Choosing moments to bound the energy of a seven-site cluster with nine bonds in the Hubbard model

The seven sites have one orbital each, and the nine bonds are 1–2–3–4–5–6, 1–7, 2–7, 3–6 and 3–7. The Hamiltonian is H = −t Σ hᵢⱼ + U Σ nᵢ↑nᵢ↓, where hᵢⱼ = Σσ (c†ᵢσ cⱼσ + h.c.) hops along a bond. Here t = 1 and U = 4, so energies are in units of t.

E₀ is the lowest energy of this finite lattice model with seven electrons. Which of 10 families of constraints raise a lower bound on it most cheaply?

Bounds are rounded outwards (lower ones down, upper ones up), and in the table of candidates, shares between 1.5% and 2% are rounded down. Unless stated otherwise, gaps and percentages come from the printed numbers.

The one-electron levels are −2.800, −1.629, 0 (twice), 1, 1.157 and 2.272, so seven free electrons leave an open shell, with three in the two orbitals at 0, at a total of −8.86. With the interaction, the best determinant found gives E₀ ≤ −3.5052, and a Lanczos vector of spin 1/2 over 1225 determinants gives E₀ ≤ −3.9973. Their difference, 0.4921, serves as the correlation energy.

A ground state chosen with total Sᶻ = ½ makes the matrix ⟨A†B⟩ positive semidefinite for A, B in any list of operators, and has ⟨A†(Σnᵢ − 7)⟩ = ⟨A†(Sᶻ − ½)⟩ = 0, so the least ⟨H⟩ under these conditions is a lower bound. The first list has 1, cᵢσ, nᵢ, nᵢ↑nᵢ↓, cᵢ↑cᵢ↓, the spins Sᵢ and their adjoints. Averaging over the four permutations of the sites that preserve H leaves 165 unknown moments, and the bound is −8.2105. No state has the optimal moments found. They make site 5 empty, single and double with probabilities p₀ = 0.000, p₁ = 1.000 and p₂ = 0.000, for which Cauchy–Schwarz limits √(⟨h₄₅⟩² + ⟨h₅₆⟩²) to √(8p₁)(√p₀ + √p₂) = 0.00, yet they have √(1.129² + 1.129²) = 1.60.

At site 2 the equations of motion are
  [c₂↑, H] = −c₁↑ − c₃↑ − c₇↑ + 4n₂↓c₂↑,
  [n₂↓c₂↑, H] = 4n₂↓c₂↑ − (n₂↓c₁↑ − S⁻₂c₁↓ + c†₁↓c₂↑c₂↓) − (n₂↓c₃↑ − S⁻₂c₃↓ + c†₃↓c₂↑c₂↓) − (n₂↓c₇↑ − S⁻₂c₇↓ + c†₇↓c₂↑c₂↓).
They suggest some of these 10 candidates, each taken together with adjoints, spin-rotated images and i ↔ j:
- Hubbard operators: nᵢ↓cᵢ↑ on the 7 sites
- bond hops: c†ᵢσ cⱼσ′ on the 9 bonds
- bond pairs: cᵢσ cⱼσ′ on the 9 bonds
- spin-dressed electrons: Sᶻᵢcⱼ↑ + S⁻ᵢcⱼ↓ on the 9 bonds
- pair-dressed holes: c†ⱼ↓cᵢ↑cᵢ↓ on the 9 bonds
- exchange operators: Sᵢ·Sⱼ on the 9 bonds
- spin twists: Sᵢ×Sⱼ on the 9 bonds
- distant spin dressings: Sᶻᵢcₖ↑ + S⁻ᵢcₖ↓ on the 7 pairs i, k two bonds apart
- three-site operators: the spin-½ parts of c†cc, one factor per site, on the 12 connected triples
- three-site density matrices: ρ ⪰ 0 on the 12 connected triples

Each round tries every candidate left. The table gives the share of the remaining gap that it closes, and in brackets the moments that it adds. Of those that close at least 2% and a third of the round's largest share, the best per added moment is kept. A row ends when its family is kept. We stop after six rounds. Figures for sets whose bounds aren't printed use unrounded values.

candidate | round 1 | round 2 | round 3 | round 4 | round 5 | round 6
Hubbard operators | 75% (68)
bond hops | 70% (280) | 23% (262) | 10% (207) | 3% (175) | 10% (143) | 4% (110)
bond pairs | 47% (138) | 9% (120) | <0.1% (97) | 0% (97) | 8% (57) | 3% (48)
spin-dressed electrons | 0% (215) | 67% (253)
pair-dressed holes | 37% (178) | 11% (232) | 14% (336) | 16% (404)
exchange operators | 0% (72) | 0% (72) | 0.3% (64) | 1% (46) | 1.6% (46) | 0% (29)
spin twists | 0% (51) | 0% (51) | 9% (42) | 1% (34) | 0.4% (34) | 0.5% (16)
distant spin dressings | 0% (133) | 24% (160) | 43% (289)
three-site operators | 0% (1129) | 12% (1355) | 48% (1643) | 38% (1866) | 46% (1821) | 41% (1713)
three-site density matrices | 70% (929) | 59% (879) | 38% (730) | 20% (674) | 29% (540)

round | added | moments | largest block | seconds for the kept set | E₀ ≥ | gap/correlation energy
1 | Hubbard operators | 233 | 14 | 0.07 | −5.0424 | 212%
2 | spin-dressed electrons | 486 | 19 | 0.3 | −4.3374 | 69%
3 | distant spin dressings | 775 | 26 | 0.6 | −4.1928 | 40%
4 | pair-dressed holes | 1179 | 35 | 1.5 | −4.1623 | 34%
5 | three-site density matrices | 1719 | 35 | 3.5 | −4.1142 | 24%
6 | three-site operators | 3432 | 65 | 27 | −4.0665 | 14%

The spin-dressed electrons work together with the Hubbard operators: they raise the bound by under 0.001 in round 1, but by 0.7050 in round 2. Once the Hubbard operators are in, the gain from three-site density matrices falls from 2.941 to 0.614. Leaving one family out of the final set multiplies its gap by 3.2 (Hubbard operators), 3.0 (spin-dressed electrons), 1.39 (distant spin dressings), 1.38 (pair-dressed holes), 1.29 (three-site density matrices) and 1.69 (three-site operators).

Here are some uncertified moments of the optima found, beside the symmetry-averaged trial state's. Spin correlations are left out where the energy needn't fix them yet.

moment | round 1 | round 2 | round 6 | trial state
⟨n₁⟩ | 1.011 | 0.999 | 0.979 | 0.948
⟨n₂⟩ | 0.977 | 0.983 | 1.011 | 1.047
⟨n₃⟩ | 0.999 | 1.001 | 0.990 | 0.970
⟨n₄⟩ | 1.011 | 1.012 | 1.004 | 0.997
⟨n₅⟩ | 1.012 | 1.011 | 1.002 | 0.995
⟨n₁↑n₁↓⟩ | 0.070 | 0.078 | 0.070 | 0.062
⟨n₂↑n₂↓⟩ | 0.073 | 0.092 | 0.094 | 0.102
⟨n₃↑n₃↓⟩ | 0.108 | 0.115 | 0.112 | 0.100
⟨n₄↑n₄↓⟩ | 0.076 | 0.080 | 0.078 | 0.073
⟨n₅↑n₅↓⟩ | 0.088 | 0.086 | 0.083 | 0.081
⟨h₁₂⟩ | 0.828 | 0.799 | 0.799 | 0.879
⟨h₂₃⟩ | 0.708 | 0.690 | 0.678 | 0.692
⟨h₂₇⟩ | 0.802 | 0.613 | 0.378 | 0.095
⟨h₃₄⟩ | 0.769 | 0.728 | 0.727 | 0.688
⟨h₄₅⟩ | 0.938 | 0.891 | 0.858 | 0.878
⟨S₁·S₂⟩ | – | −0.309 | −0.296 | −0.367
⟨S₂·S₃⟩ | – | −0.193 | −0.207 | −0.252
⟨S₂·S₇⟩ | – | −0.059 | 0.026 | 0.176
⟨S₃·S₄⟩ | – | −0.294 | −0.262 | −0.253
⟨S₄·S₅⟩ | – | −0.396 | −0.357 | −0.372

With the multipliers checked in interval arithmetic, the families kept give −4.0665 ≤ E₀ ≤ −3.9973. For other values of U, here is the bracket with the first list and Hubbard operators, and the share of it that one more family closes.

U | −8 | −2 | 1 | 2 | 8 | 16
E₀ ≤ | −28.375 | −12.959 | −7.226 | −5.825 | −2.431 | −1.307
E₀ ≥ | −29.673 | −13.341 | −7.393 | −6.406 | −3.399 | −1.937
bond hops | 8% | 12% | 19% | 24% | 21% | 16%
bond pairs | 0% | 0% | 0% | 8% | 8% | 5%
spin-dressed electrons | 18% | 20% | 59% | 68% | 74% | 77%
pair-dressed holes | 29% | 23% | 11% | 13% | 9% | 5%
exchange operators | 0% | 0% | 0% | 0% | 0% | 0%
spin twists | 0% | 0% | 0% | 0% | 0% | 0%
distant spin dressings | 15% | 31% | 60% | 38% | 17% | 9%
three-site operators | 10% | 34% | 25% | 19% | 8% | 4%
three-site density matrices | 71% | 63% | 53% | 64% | 65% | 67%